A two-electron GaAs quantum dot in a magnetic field

Two electrons move in a continuous plane with ħω₀ = 10 meV of parabolic confinement and a perpendicular field of 20 T. GaAs is modelled by one band with m* = 0.067, dielectric constant 12.4 and |g*| = 0.44, taking 1 hartree = 27211.4 meV and μ_B = 0.057884 meV/T as exact. Is the ground state a singlet or a triplet?

Bounds on ε, on energies and on the fields at which levels change order are rounded outwards (lower ones down, upper ones up). Percentages come from the printed bounds.

In meV, ½ħω_c = 0.057884 × 20/0.067 = 17.2788, ħω = √(10² + 17.2788²) = 19.9639, and the effective hartree is 27211.4 × 0.067/12.4² = 11.8572. So the relative motion is p² + r²/4 + λ/r with λ = √(11.8572/19.9639) = 0.770670. If λ/r raises its lowest level of angular momentum m by ε, the energy is 19.9639(2 + m + ε) − 17.2788m, less 0.44 × 0.057884 × 20 = 0.50938 for the triplets of odd m. Only m ≥ 0 can win.

In the free state, Bazley gives ε ≥ min(λ/⟨r⟩, 2), and first order ε ≤ λ⟨r⟩/(2m + 1). The tangent 1/r ≥ 3/2a − r²/2a³ leaves an oscillator.
m | ⟨r⟩ | Bazley | a | tangent | first order
0 | √(π/2) | 0.614 | 1.6 | 0.7225 + 1(√0.6237 − 1), so 0.512 | 0.966
1 | (3/2)√(π/2) | 0.409 | 2.1 | 0.5505 + 2(√0.8336 − 1), so 0.376 | 0.483
2 | (15/8)√(π/2) | 0.327 | 2.5 | 0.4624 + 3(√0.9014 − 1), so 0.310 | 0.363

Now let f be that state times n powers of r. Rayleigh–Ritz gives upper bounds, and the inner projection λ/r ≥ λ|g⟩⟨g|r|g⟩⁻¹⟨g|, on the functions g = (free Hamiltonian − energy)f, gives lower ones.
m | at λ = 0 | simple bounds | n = 8
0 | 39.928 | [52.185, 59.213] | [56.00055, 56.00056]
1 | 42.104 | [50.268, 51.747] | [51.38067, 51.38068]
2 | 45.298 | [51.826, 52.545] | [52.40100, 52.40101]
The tangent at a = 2.9 puts m = 3 above 52.867 even with the Zeeman term, and rises by about 2.0 for each further m. So the ground state is the m = 1 triplet, with the m = 2 singlet 1.02032 to 1.02034 meV higher. The simple bounds already decide among the listed m.

The first five m have these energies at other fields, where a higher m may lie lower.
B (T) | ħω | λ | m = 0 | m = 1 | m = 2 | m = 3 | m = 4
0 | √(100 + 0²) = 10.00 | 1.089 | [30.717, 30.718] | [36.468, 36.469] | [44.991, 44.992] | [54.201, 54.202] | [63.693, 63.694]
5 | √(100 + 4.320²) = 10.89 | 1.043 | [33.062, 33.063] | [34.997, 34.998] | [40.147, 40.148] | [45.766, 45.767] | [51.936, 51.937]
10 | √(100 + 8.6394²) = 13.215 | 0.9472 | [39.069, 39.070] | [38.236, 38.237] | [41.337, 41.338] | [44.741, 44.742] | [48.984, 48.985]
30 | √(100 + 25.92²) = 27.78 | 0.6533 | [74.982, 74.983] | [67.664, 67.665] | [67.686, 67.687] | [67.427, 67.428] | [69.191, 69.192]
40 | √(100 + 34.56²) = 35.98 | 0.5741 | [94.429, 94.430] | [84.922, 84.923] | [84.364, 84.365] | [83.209, 83.210] | [84.661, 84.662]
60 | √(100 + 51.836²) = 52.792 | 0.4739 | [133.426, 133.427] | [120.317, 120.318] | [119.125, 119.126] | [116.657, 116.658] | [117.942, 117.943]

These selected pairs of levels provably change order:
m | n | between (T) | width/upper end | time
0 and 1 | 2 | 8.305 and 8.333 | 0.34% | 0.31 s
0 and 1 | 3 | 8.3273 and 8.3285 | 0.014% | 0.27 s
0 and 1 | 4 | 8.32826 and 8.32834 | 0.00096% | 0.29 s
0 and 1 | 6 | 8.32832 and 8.32833 | 0.00012% | 0.27 s
1 and 3 | 8 | 28.70033 and 28.70034 | 3.5×10⁻⁵% | 0.33 s
1 and 2 | 8 | 30.30306 and 30.30307 | 3.3×10⁻⁵% | 0.33 s